Quantum free energy of scalar vibrations on a three-dimensional net with coordination 3, 4 and 5 at T = 1/4

The infinite net has sites A to E in each cell (r₁,r₂,r₃). The bonds are A–B, A–C(0,−1,0), A–D, A–D(0,0,−1), B–E, B–E(0,0,−1), C–D(−1,0,0), C–E, C–E(0,0,−1), D–E and their translates, where a bare letter means cell 0. Each site has one displacement u, with mass 1. Bonds have energy ½κ(u − u′)², with κ = 1 on every bond. With ħ and Boltzmann's constant 1, bound W, the excess of the quantum over the classical free energy per mode.

Bounds are rounded outwards (lower ones down, upper ones up), and the gaps between them come from the printed numbers. The factor by which the site weights grow is rounded up to a multiple of 1/2.

W is the mean of g = T ln(sinh y/y), y = 2√x, over the eigenvalues x = ω² of D, the matrix of force constants. As a sum of T ln(1 + x/ν²) over Matsubara frequencies ν, g(x) has derivatives of alternating sign. The absolute entries of D map the site weights (3, 2, 3, 3, 4) to (23, 17, 26, 25, 33), at most 9 times as much, so x ≤ 9.

Summing the squares in a row of Dᵏ gives the diagonal of D²ᵏ.
At A, D²: 4² + 4×1² = 20; D⁴: 20² + 3×8² + 7² + 2×2² + 7×1² = 656.
At B, D²: 3² + 3×1² = 12; D⁴: 12² + 2×8² + 7² + 3×2² + 5×1² = 338.
At C, D²: 4² + 4×1² = 20; D⁴: 20² + 2×9² + 2×8² + 2² + 12×1² = 706.
At D, D²: 4² + 4×1² = 20; D⁴: 20² + 9² + 3×8² + 2×2² + 9×1² = 690.
At E, D²: 5² + 5×1² = 30; D⁴: 30² + 3×9² + 2×8² + 4×2² + 5×1² = 1292.

For k = 0, 1, …, the moments mₖ = ⟨xᵏ⟩ begin 1, 4, 102/5, 118, 3682/5, 4830, 163986/5, 228442. The means of (9 − x)xᵏ begin 5, 78/5, 328/5, 1628/5, 8988/5, 53364/5.

A Gauss, Radau or Lobatto rule replaces the spectrum by a few weighted nodes with the same moments up to order K, fixing none, one or both ends of x's range as nodes. The others are the roots of a polynomial that is orthogonal under the weight which vanishes at those ends. The rule integrates a Hermite interpolant of g, whose remainder has one sign, so rules with a node at 0 give lower bounds and the others upper bounds.
K = 1: Lobatto gives (5/9) g(0) + (4/9) g(9), so W ≥ 0.390.
   Gauss gives g(4), so W ≤ 0.481.
K = 2: Radau gives (11/51) g(0) + (40/51) g(51/10), so W ≥ 0.454.
   Radau gives (125/147) g(78/25) + (22/147) g(9) ≈ 0.335 + 0.132, so W ≤ 0.467.
K = 3: Lobatto gives (529/3690) g(0) + 0.7737 g(164/39) + (698/8415) g(9) ≈ 0 + 0.38618 + 0.07289, so W ≥ 0.4590.
   Gauss, from the roots of 55x² − 455x + 698, gives 0.53244 g(2.0343) + 0.4676 g(6.238) ≈ 0.1475 + 0.3149, so W ≤ 0.4624.
K = 4: Radau, from the roots of 349x² − 3365x + 6866, gives 0.07655 g(0) + 0.581337 g(2.93203) + 0.342111 g(6.70980) ≈ 0 + 0.217919 + 0.243117, so W ≥ 0.46103.
   Radau, from the roots of 529x² − 3779x + 4850, gives 0.4228136 g(1.67717) + 0.5387878 g(5.4665) + 0.03839860 g(9) ≈ 0.099321 + 0.328716 + 0.033744, so W ≤ 0.46179.
K = 5: Lobatto, from the roots of 485x² − 4177x + 7442, gives 0.057703 g(0) + 0.50494 g(2.5176) + 0.41562 g(6.0947) + 0.0217405 g(9) ≈ 0 + 0.16710 + 0.27508 + 0.01910, so W ≥ 0.46128.
   Gauss, from the roots of 657x³ − 8095x² + 27488x − 22340, gives 0.26664 g(1.1887) + 0.496065 g(4.02439) + 0.23729 g(7.1081) ≈ 0.04633 + 0.23927 + 0.17591, so W ≤ 0.46151.
K = 6: Radau, from the roots of 5585x³ − 77936x² + 321625x − 369374, gives 0.03719 g(0) + 0.36249262 g(1.9155795) + 0.4179648105 g(4.712454931) + 0.182348826 g(7.32648664) ≈ 0 + 0.095411268 + 0.227798099 + 0.138194628, so W ≥ 0.461403.
   Radau, from the roots of 24155x³ − 269963x² + 813058x − 567800, gives 0.2120359 g(1.001593) + 0.4735157 g(3.534307) + 0.3034211 g(6.640378) + 0.0110273 g(9) ≈ 0.0315974 + 0.2061989 + 0.2139782 + 0.0096905, so W ≤ 0.461465.

Gaps are relative to the last row's midpoint, W ≈ 0.461, and K = 9 is skipped.
K | W ≥ | W ≤ | gap/W
6 | 0.461403 | 0.461465 | 0.013%
7 | 0.461423 | 0.461443 | 0.0043%
8 | 0.4614344 | 0.4614397 | 0.0011%
10 | 0.46143697 | 0.46143748 | 0.00011%
11 | 0.46143713 | 0.46143730 | 3.7×10⁻⁵%
These rules and 16 exact moments took 0.1 s. The Wigner–Kirkwood series begins 2/3 − 34/75 + 1888/2835 − 4208/3375 ≈ −0.3675, with growing terms from the second on. Over a range of T, K = 8 gives:
T | W ≥ | W ≤
1 | 0.160166 | 0.160167
1/2 | 0.291045 | 0.291046
1/4 | 0.461434 | 0.461440
1/8 | 0.62353 | 0.62372
1/16 | 0.74674 | 0.74755

Doubling the mass of every C changes the moments to 1, 18/5, 86/5, 471/5, 2783/5, …, and K = 11 then gives 0.42219942 ≤ W′ ≤ 0.42219955. The reduced isotopic partition-function ratio r per C has ln r = 5(W − W′)/T, so 0.7847516 ≤ ln r ≤ 0.7847576, where Bigeleisen and Mayer's first-order formula gives 1.33.